Bose–Hubbard model on the stacked kagome lattice at filling 1/2

Each site of the infinite stacked kagome lattice (kagome layers directly above one another) holds any number of bosons, n = b†b. A site has 4 in-plane bonds and 2 interlayer bonds.
H = −Σ_in-plane K_ij − 2 Σ_interlayer K_ij + Σ u_i, with K_ij = b_i†b_j + h.c. and u = 30n(n − 1).
Bound e, the lowest energy per site at mean density ⟨n⟩ = 1/2.

Bounds and percentage ranges are rounded outwards (lower ends down, upper ends up). Gaps and other percentages come from the printed numbers.

Anderson's bound writes H as a sum of overlapping cluster Hamiltonians h, each at least its lowest level. Single bonds need no chemical potential here. Each h conserves N = Σ n, so small N can be diagonalized (levels at or near the minimum are rounded down, to certified floors). For the tail of large N, h is bounded by a sum of one-site floors, since ±K_ij ≤ n_i + n_j.
An in-plane bond has h = −K₁₂ + (1/8)(u₁ + u₂). On |1, 1⟩, |2, 0⟩ (symmetrized) it is [0, −2; −2, 15/2]. For N = 0…2 the lowest levels are 0, −1.0001, −0.5. For whole n the floor is 3.75n² − 4.75n ≥ 5n − 6 on each end, so h ≥ 5N − 12, which is at least 3 from N = 3 on.
An interlayer bond has 2 times the h of an in-plane bond.
So e ≥ 2 × (−1.0001) − 2.0002 ≥ −4.001.

For the star of bonds around a site, let h be 0.51u + 0.7n at the centre, plus the mean of 0.25u + 0.28n − 2K over its 4 in-plane neighbours, plus the mean of 0.24u + 0.35n − 2K over its 2 interlayer neighbours. For N = 0…8 the lowest levels are 0, −1.336, −1.794, −1.9833, −1.9827, −1.792, −1.334, 0.012, 3.404. For whole n the floor is 15.3n² − 18.6n ≥ 3n − 6.3 on the centre, 1.875n² − 2.305n ≥ 3n − 3.43 on each of 4 tips and 3.6n² − 4.425n ≥ 3n − 3.825 on each of 2 tips, so h ≥ 3N − 27.67, which is at least −0.67 from N = 9 on. The stars add up to H with u replaced by u + 1.33n, so e ≥ −0.665 − 1.9833 ≥ −2.649.

Trial states bound e from above. The best Gutzwiller product of one-site states that was found has probabilities P(0), P(1), … ≈ 0.505, 0.490, 0.005, <0.001, … with |⟨b⟩| = 0.57. From its unrounded amplitudes, on-site energy 0.28131 and hopping −2.55926 give e ≤ −2.277. Products of clusters of 2 sites, holding 1/2 of the interlayer bonds, give −2.318. Those of 3 sites, holding 2/3 of the interlayer bonds, give −2.332. Those of 4 sites, holding 3/4 of the interlayer bonds, give −2.339.

In the table, a cluster's bonds first have equal weights within a class, each with its share of its ends. Then each u, n and bond gets its own weight. The chemical potential is optimized for every entry. Sectors up to the listed N (lower for a row's smaller clusters) are certified one by one, on symmetric states, which hold the lowest level by Perron–Frobenius. A star's rim is the bonds among its tips. Gaps from the reweighted bounds to −2.339 are relative to T = 2.61, the size of the hopping energy in the cluster product.
clusters | sites | N ≤ | states in the largest sector | e ≥ (equal) | e ≥ (reweighted) | gap | seconds
bonds | 2, 2 | 24 | 13 | −4.001 | −4.001 | 64% | 0.2
triangles + interlayer bonds | 3, 2 | 5 | 5 | −3.487 | −3.417 | 41% | 0.07
4-rings | 4 | 6 | 24 | −3.059 | −3.059 | 28% | 0.03
stars | 7 | 10 | 594 | −2.649 | −2.648 | 12% | 0.3
stars with their rims | 7 | 10 | 966 | −2.723 | −2.648 | 12% | 0.6

For the stars, leaving the weights of n or of u unoptimized gives −2.649 or −2.648. With all weights free, also making equivalent sites agree on every P(n) up to n = 4 adds nothing visible. At the reweighted optimum (−2.648) the 7-site cluster has N = 3 and 4 with weights 0.50 and 0.50, and P(n) ≈ 0.505, 0.491, 0.004, <0.001, … on a site of degree 6, against 0.505, 0.491, 0.004, <0.001, … in the cluster product. Thus −2.648 ≤ e ≤ −2.339, and the Gutzwiller bound is too high by 2.3% to 15% of T.

With the hopping scaled by s, using reweighted stars:
s | e ≥ | Gutzwiller e ≤ | its largest |⟨b⟩|
1/4 | −0.607 | −0.516 | 0.52
1/2 | −1.254 | −1.068 | 0.53
3/4 | −1.935 | −1.655 | 0.55
5/4 | −3.390 | −2.934 | 0.58
3/2 | −4.158 | −3.624 | 0.59
2 | −5.760 | −5.091 | 0.62
As e is concave in s, the true hopping energy at s = 1 is at least (−5.76 + 2.339)/1 = −3.421 and at most (−2.339 + 0.607)/0.75 < −2.309.